Casimir inequalities for a spin-(½, ½, ½, ½, 2) Heisenberg strip with five sites, one triangle and one pendant spin per cell

Each cell n ∈ ℤ has spins aₙ, bₙ, cₙ, dₙ and fₙ of lengths ½, ½, ½, ½ and 2 (ħ = 1), and

H = Σₙ [aₙ·bₙ + bₙ·cₙ + aₙ·cₙ + cₙ·dₙ + dₙ·aₙ₊₁ + dₙ·fₙ].

Bound the ground-state energy per cell, e, in exact rationals by adding angular momenta.

Bounds and percentage ranges are rounded outwards (lower ends down, upper ends up). The gap and percentages come from the printed bounds.

Averaged over n, let x = ⟨aₙ·bₙ + bₙ·cₙ⟩/2, y = ⟨aₙ·cₙ⟩, z = ⟨cₙ·dₙ + dₙ·aₙ₊₁⟩/2 and u = ⟨dₙ·fₙ⟩, so that e = 2x + y + 2z + u. A block here is two groups of spins, with one coupling inside each and one between them. The pairs in a group of total length A add up to [A(A + 1) − Σs(s + 1)]/2, and groups of lengths A ≥ B have a scalar product in [−B(A + 1), AB]. A block's lowest level, averaged over its images under the lattice's symmetries, is a linear inequality on the means, and a linear program combines these.

Single bonds give x ≥ −3/4, y ≥ −3/4, z ≥ −3/4 and u ≥ −3/2, so e ≥ −3/2 − 3/4 − 3/2 − 3/2 = −21/4 = −5.25.

Blocks of three spins:
- (a₁ + b₁ + c₁)² ≥ 3/4 (spin ½ or more) puts its three pairs' sum at or above (3/4 − 3×3/4)/2, so 2x + y ≥ −3/4 (the last optimum had −9/4).
- d₁·(c₁ + a₂) ≥ −½×(1 + 1), so z ≥ −1/2 (was −3/4).
- d₁·(c₁ + f₁) ≥ −½×(5/2 + 1), so z + u ≥ −7/4 (was −9/4).
Then e = (2x + y) + z + (z + u) ≥ −3/4 − 1/2 − 7/4 = −3. An optimal point is x = −1/8, y = −1/2, z = −1/2, u = −5/4.

Blocks of four spins:
- d₁·(c₁ + f₁ + a₂) ≥ −½×(3 + 1), so 2z + u ≥ −2 (was −9/4).
Then e = (2x + y) + (2z + u) ≥ −3/4 − 2 = −11/4 = −2.75. An optimal point is x = −1/8, y = −1/2, z = −1/2, u = −1. Such blocks of five or six gain nothing in x, y, z and u alone.

All two-group blocks of up to six among seven consecutive spins (ordered a₁, b₁, c₁, d₁, f₁, a₂, …), with 19 unknowns, stay at −11/4.

From above, take products of blocks in which two groups at full length are coupled to their least total spin. The projection theorem gives the moments, and a bond between blocks has their product. Periods of 1 and 2 cells were searched.
- Single spins, repeated every cell: point a₁, c₁, f₁ up and b₁, d₁ down. Then x = −1/4, y = 1/4, z = −1/4 and u = −1, so e ≤ −7/4 = −1.75.
- Pairs, repeated every cell: couple b₁ with c₁ to a singlet, so that ⟨b₁·c₁⟩ = −3/4; couple f₁ with d₁ to total spin 3/2, pointing up, so that ⟨d₁·f₁⟩ = −3/2, ⟨fᶻ₁⟩ = 9/5 and ⟨dᶻ₁⟩ = −3/10; point a₁ up. Then x = (0 − 3/4)/2 = −3/8, y = 0, z = (0 − 3/20)/2 = −3/40 and u = −3/2, so e ≤ −12/5 = −2.4.
- Up to five spins, repeated every cell: couple a₁ with b₁ to a singlet, so that ⟨a₁·b₁⟩ = −3/4; couple c₁ + f₁ (spin 5/2) with d₁ to total spin 2, pointing up, so that ⟨c₁·d₁⟩ = −7/20, ⟨d₁·f₁⟩ = −7/5, ⟨cᶻ₁⟩ = 7/15, ⟨fᶻ₁⟩ = 28/15 and ⟨dᶻ₁⟩ = −1/3. Then x = (−3/4 + 0)/2 = −3/8, y = 0, z = (−7/20 + 0)/2 = −7/40 and u = −7/5, so e ≤ −5/2 = −2.5.

Numerically, locally translation-invariant density matrices on 9 spins certify e ≥ −2.6626 (1 s for the best cluster tried), and a matrix-product state of bond dimension 32 certifies e ≤ −2.6580 (3 s). The gap between the rational bounds −11/4 and −5/2 is 0.250, about 9.4% of |e| ≈ 2.6580. By the numerical bounds, the rational lower bound's own error is 34 to 37% of that gap.

The matrix-product state has x = −0.331, y = −0.058, z = −0.285 and u = −1.369 (uncertified). Its excess over −11/4 is the sum of each inequality's slack times its multiplier:

inequality | slack | multiplier | product
2x + y ≥ −3/4 | 0.030 | 1 | 0.030
2z + u ≥ −2 | 0.061 | 1 | 0.061

These products, from the rounded means, add up to 0.091.

With coupling J on the u bonds, e = 2x + y + 2z + Ju. The inequalities above give:

J | optimal x, y, z, u | e ≥
0 to 1 | −1/8, −1/2, −1/2, −1 | −7/4 − J
1 to 4 | 0, −3/4, −1/4, −3/2 | −5/4 − (3/2)J